Choosing moments to bound the energy of a C₁₄H₁₄ non-Kekulé diradical with one hexagon in the Hubbard model

The molecule is C₁₄H₁₄, with the SMILES [CH2]C=Cc1cccc(C(=C)C([CH2])=C)c1. Its 14 carbons, numbered in that order, have one π orbital each, and the 14 bonds are 1–2–…–10, 11–12, 4–14, 8–14, 9–11 and 11–13. The Hamiltonian is H = −t Σ hᵢⱼ + U Σ nᵢ↑nᵢ↓, where hᵢⱼ = Σσ (c†ᵢσ cⱼσ + h.c.) hops along a bond. Here t = 1 and U = 8, so energies are in units of t.

E₀ is the lowest energy of this finite lattice model with 14 π electrons. Which of 10 families of constraints raise a lower bound on it most cheaply?

Bounds are rounded outwards (lower ones down, upper ones up). Unless stated otherwise, gaps and percentages come from the printed numbers.

The Hückel levels are ±2.300, ±1.928, ±1.521, ±1.145, ±1, ±0.607 and 0 (twice), so 14 free electrons leave an open shell, with two in the two orbitals at 0, at a total of −17.00. With the interaction, the best determinant found, with Sᶻ = 1, gives E₀ ≤ −3.4308, and a matrix-product state of bond dimension 200 gives E₀ ≤ −4.4724. Their difference, 1.0416, serves as the correlation energy.

A ground state makes the matrix ⟨A†B⟩ positive semidefinite for A, B in any list of operators, and has ⟨A†(Σnᵢ − 14)⟩ = 0, so the least ⟨H⟩ under these conditions is a lower bound. The first list has 1, cᵢσ, nᵢ, nᵢ↑nᵢ↓, cᵢ↑cᵢ↓, the spins Sᵢ and their adjoints. Averaging over spin rotations, particle–hole conjugation and the symmetry (12↔13) leaves 371 unknown moments, and the bound is −17.0026, which up to rounding is no better than dropping the interaction. No state has the optimal moments found. They make atom 9 empty, single and double with probabilities p₀ = 0.000, p₁ = 1.000 and p₂ = 0.000, for which Cauchy–Schwarz limits √(⟨h₈₉⟩² + ⟨h₉,₁₀⟩² + ⟨h₉,₁₁⟩²) to √(8p₁)(√p₀ + √p₂) = 0.00, yet they have √(0.754² + 1.707² + 0.710²) = 2.00.

At atom 4 the equations of motion are
  [c₄↑, H] = −c₃↑ − c₅↑ − c₁₄↑ + 8n₄↓c₄↑,
  [n₄↓c₄↑, H] = 8n₄↓c₄↑ − (n₄↓c₃↑ − S⁻₄c₃↓ + c†₃↓c₄↑c₄↓) − (n₄↓c₅↑ − S⁻₄c₅↓ + c†₅↓c₄↑c₄↓) − (n₄↓c₁₄↑ − S⁻₄c₁₄↓ + c†₁₄↓c₄↑c₄↓).
They suggest some of these 10 candidates, each taken together with adjoints, spin-rotated images and i ↔ j:
- Hubbard operators: nᵢ↓cᵢ↑ on the 14 atoms
- bond hops: c†ᵢσ cⱼσ′ on the 14 bonds
- spin-dressed electrons: Sᶻᵢcⱼ↑ + S⁻ᵢcⱼ↓ on the 14 bonds
- pair-dressed holes: c†ⱼ↓cᵢ↑cᵢ↓ on the 14 bonds
- spin-3/2 operators: S⁺ᵢcⱼ↓ on the 14 bonds
- distant pair dressings: c†ₖ↓cᵢ↑cᵢ↓ on the 18 pairs i, k two bonds apart
- distant pairs: cᵢσ cₖσ′ on the 18 pairs i, k two bonds apart
- two-site density matrices: ρ ⪰ 0 on the 14 bonds
- three-site density matrices: ρ ⪰ 0 on the 18 connected triples
- stationarity conditions: ⟨[H, A†B]⟩ = 0, true of any eigenstate, for A and B of the form cᵢ↑ or nᵢ↓cᵢ↑

Each round tries every candidate left. The table gives the share of the remaining gap that it closes, and in brackets the moments that it adds. Of those that close at least 2% and a third of the round's largest share, the best per added moment is kept. A row ends when its family is kept. We stop after six rounds. Figures for sets whose bounds aren't printed use unrounded values.

candidate | round 1 | round 2 | round 3 | round 4 | round 5 | round 6
Hubbard operators | 88% (115) | 77% (102)
bond hops | 86% (443) | 74% (443) | 9% (443) | 16% (426) | 0% (426) | 3% (359)
spin-dressed electrons | 0% (298) | 44% (285) | 56% (429)
pair-dressed holes | 62% (269) | 26% (269) | 7% (413) | 1% (694) | 4% (694) | 16% (594)
spin-3/2 operators | 0% (187) | 21% (174) | 3% (174) | 43% (124)
distant pair dressings | 0% (454) | 11% (454) | 1% (633) | 1% (994) | 1% (994) | 3% (928)
distant pairs | 0% (481) | 16% (481) | 2% (448) | 41% (448) | 2% (448) | 0% (431)
two-site density matrices | 49% (13)
three-site density matrices | 87% (612) | 75% (599) | 34% (566) | 51% (483) | 14% (483)
stationarity conditions | 0% (156) | 0% (156) | 0.3% (111) | 0.4% (111) | 1% (111) | 8% (94)

round | added | moments | largest block | seconds for the kept set | E₀ ≥ | gap/correlation energy
1 | two-site density matrices | 384 | 14 | 0.4 | −10.8036 | 608%
2 | Hubbard operators | 486 | 26 | 0.4 | −5.9387 | 141%
3 | spin-dressed electrons | 915 | 52 | 1.0 | −5.1241 | 63%
4 | spin-3/2 operators | 1039 | 52 | 1.2 | −4.8432 | 36%
5 | three-site density matrices | 1522 | 52 | 4.2 | −4.7923 | 31%
6 | stationarity conditions | 1616 | 52 | 5.5 | −4.7675 | 28%

The spin-dressed electrons work together with the two-site density matrices: they raise the bound by under 0.001 in round 1, but by 2.756 in round 2. Once the Hubbard operators are in, the gain from three-site density matrices falls from 4.759 to 0.499. Leaving one family out of the final set multiplies its gap by 1.00 (two-site density matrices), 2.6 (Hubbard operators), 2.9 (spin-dressed electrons), 1.00 (spin-3/2 operators), 1.25 (three-site density matrices) and 1.08 (stationarity conditions).

Here are some uncertified moments of the optima found, beside the symmetry-averaged trial state's. Some spin correlations are left out.

moment | round 1 | round 2 | round 6 | trial state
⟨n₁↑n₁↓⟩ | 0.047 | 0.023 | 0.021 | 0.022
⟨n₂↑n₂↓⟩ | 0.047 | 0.044 | 0.038 | 0.038
⟨n₃↑n₃↓⟩ | 0.047 | 0.039 | 0.036 | 0.033
⟨n₄↑n₄↓⟩ | 0.047 | 0.056 | 0.053 | 0.050
⟨n₅↑n₅↓⟩ | 0.047 | 0.040 | 0.040 | 0.037
⟨h₁₂⟩ | 1.161 | 0.824 | 0.682 | 0.741
⟨h₂₃⟩ | 1.169 | 0.761 | 0.647 | 0.573
⟨h₃₄⟩ | 1.138 | 0.711 | 0.587 | 0.543
⟨h₄₅⟩ | 1.167 | 0.718 | 0.627 | 0.577
⟨h₄,₁₄⟩ | 1.103 | 0.723 | 0.636 | 0.587
⟨S₁·S₂⟩ | – | – | −0.474 | −0.535
⟨S₂·S₃⟩ | – | – | −0.436 | −0.349
⟨S₃·S₄⟩ | – | – | −0.366 | −0.311
⟨S₄·S₅⟩ | – | – | −0.337 | −0.336

The mean occupations per one-electron orbital, each rounded on its own, are:

level | round 1 | round 2 | round 6 | trial state
−2.300 | 1.956 | 1.755 | 1.633 | 1.608
−1.928 | 1.923 | 1.694 | 1.575 | 1.549
−1.521 | 1.947 | 1.605 | 1.522 | 1.493
−1.145 | 1.962 | 1.497 | 1.451 | 1.417
−1.000 | 1.903 | 1.447 | 1.413 | 1.378
−0.607 | 1.893 | 1.291 | 1.317 | 1.309
0.000 | 1.000 | 1.000 | 1.000 | 1.000
0.607 | 0.107 | 0.709 | 0.683 | 0.691
1.000 | 0.097 | 0.553 | 0.587 | 0.622
1.145 | 0.038 | 0.503 | 0.549 | 0.583
1.521 | 0.053 | 0.395 | 0.478 | 0.507
1.928 | 0.077 | 0.306 | 0.425 | 0.451
2.300 | 0.044 | 0.245 | 0.367 | 0.392

With the multipliers checked in interval arithmetic, the families kept give −4.7675 ≤ E₀ ≤ −4.4724. For other values of U, here is the bracket with the first list and Hubbard operators, and the share of it that one more family closes.

U | 1 | 2 | 4 | 16
E₀ ≤ | −13.562 | −11.443 | −7.859 | −2.326
E₀ ≥ | −14.318 | −12.202 | −9.210 | −3.327
bond hops | 1% | 5% | 7% | 3%
spin-dressed electrons | 29% | 60% | 55% | 58%
pair-dressed holes | 5% | 9% | 7% | 2%
spin-3/2 operators | 0% | 0% | 0% | 0%
distant pair dressings | 7% | 7% | 2% | 0.1%
distant pairs | 0% | 0% | 0% | 0%
two-site density matrices | 0% | 0% | 0% | 0%
three-site density matrices | 15% | 26% | 27% | 42%
stationarity conditions | 0% | 0% | 0% | 0%